20 + 7 unequal charges on the sphere S² with the inverse-cube repulsion 1/r³

27 classical particles lie on the unit sphere in ℝ³: 20 of kind A with charge q = 1 and 7 of kind B with charge q = 4. A pair at chord distance r has the energy qq′ times 1/r³. Enclose the lowest total energy E₀.

Bounds are rounded outwards (lower ones down, upper ones up). Unless stated otherwise, gaps come from the printed bounds, and shares of the gap are rounded so that they add up.

With t = x·y = 1 − r²/2, two unit charges have f(t) = 1/(2 − 2t)^(3/2). The zonal polynomials of S² are P₁ = t, P₂ = (3t² − 1)/2, P₃ = (5t³ − 3t)/2, P₄ = (35t⁴ − 30t² + 3)/8, … By the addition theorem, Σ_ij z_i z_j P_k(t_ij) ≥ 0 for any weights z.

First take z = q. Then any h = Σ c_k P_k ≤ f with c₁, c₂, … ≥ 0 gives E₀ ≥ [2304c₀ − 132h(1)]/2, as Σq = 48 and Σq² = 132. That is the Delsarte–Yudin problem for M = 192/11 ≈ 17.455 equal particles. If their low multipoles vanished, a particle's partners would have Σ t^j = M⟨t^j⟩ − 1, with the uniform average ⟨t^j⟩, that is −1, 4.8182, −1, 2.4909, −1, 1.4935, … The best h of degree m touches f at the nodes t of their Gauss or Radau rule, with weights w, and proves 66 Σ w f. The table uses the unrounded t and w.
m | t (w) | f(t) | lower bound
1 | −0.061 (16.45) | 0.3236 | 351
2 | −1 (4.06), 0.247 (12.39) | 0.1250, 0.5411 | 476
3 | −0.612 (8.02), 0.464 (8.43) | 0.1727, 0.8998 | 592
4 | −1 (1.73), −0.362 (8.09), 0.552 (6.63) | 0.1250, 0.2224, 1.181 | 649
5 | −0.812 (4.07), −0.145 (6.89), 0.602 (5.49) | 0.1450, 0.2885, 1.408 | 680
6 | −1 (0.65), −0.719 (4.17), −0.091 (6.36), 0.610 (5.28) | 0.1250, 0.1569, 0.3102, 1.452 | 684

A single h touches f at the same t for all pairs, whatever their charges. Instead give pairs of the kinds a and b their own h_ab = c_ab + Σ G_k[a, b] P_k ≤ f. If the matrices G_k are positive semidefinite, each multipole term T_k = ½ Σ_ij q_i q_j G_k[a_i, a_j] P_k(t_ij) is nonnegative, and E is a constant plus Σ_pairs qq′(f − h_ab) + Σ T_k. A certificate of degree 4, checked in interval arithmetic, is
h_AA = 0.9069 + 1.976 P₁ + 1.96 P₂ + 1.525 P₃ + 0.759 P₄
h_AB = 0.8494 + 1.564 P₁ + 1.374 P₂ + 0.871 P₃ + 0.336 P₄
h_BB = 0.7538 + 1.238 P₁ + 0.964 P₂ + 0.504 P₃ + 0.149 P₄
The G_k pass an exact positivity test, with determinants 0.00019, 0.0016, 0.010, 0.00020. The constant is qq′c_ab for each pair, less ½q² Σ_k G_k[a, a] for each particle:
E₀ ≥ 190 × 0.9069 + 560 × 0.8494 + 336 × 0.7538 − 10 × 6.22 − 56 × 2.855 = 679.1718.

Semidefinite programs give the best certificates. The middle columns are the dual optimum's nearest shell with at least 0.05 partners, as t (partners), and are uncertified.
degree | A around A | A around B | B around B | lower bound | seconds
1 | 0.012 (19) | −0.051 (20) | −0.117 (6) | 352 | 0.07
2 | 0.344 (13.39) | 0.26 (15.87) | 0.165 (4.29) | 480 | 0.1
4 | 0.683 (7.8) | 0.571 (7.53) | 0.426 (2.84) | 679.5 | 0.1
6 | 0.791 (4.27) | 0.653 (6.44) | 0.444 (2.1) | 759.4 | 0.2
9 | 0.808 (2.79) | 0.69 (6.7) | 0.5 (0.48) | 781.45 | 0.2
15 | 0.807 (2.72) | 0.694 (6.68) | 0.509 (0.29) | 782.59 | 0.5
24 | 0.807 (2.72) | 0.694 (6.68) | 0.506 (0.3) | 782.60 | 0.9

The best of 800 numerical descents (point group C1) has its nearest pairs in these ranges (up to four in a row).
pairs | t (partners) | energy of all such pairs
A around A | 0.84 to 0.73 (3), 0.53 to 0.26 (3.5), 0.13 to −0.2 (5.2), −0.27 to −0.36 (0.7) | 189.70
A around B | 0.74 to 0.63 (5.71), 0.57 (0.14), 0.42 (0.14), 0.32 to 0.03 (4.71) | 463.17
B around B | 0.52 to 0.49 (0.86), 0.42 (0.29), 0.08 to −0.01 (2.29), −0.43 to −0.48 (1.43) | 134.67
So 782.60 ≤ E₀ ≤ 787.54. Relative to the upper bound, the gap is 13% with a single h of degree 6, and with matrices 55% at degree 1, 39% at 2, 14% at 4, 3.6% at 6, 0.77% at 9, 0.63% at 15 and 0.63% at 24.

From unrounded values, the last gap comes from T₃ (19%), f − h on AB pairs (19%), f − h on AA pairs (12%), T₈ (9%) and other terms, each no larger (41% in all). In the degree-24 certificate, the top eigenvectors of G₁, G₂, …, times the charges, weight a B 2.71, 2.35, 1.94, 1.5, 1.02, 0.49, −0.09, −0.79 times as much as an A, against the charge ratio 4.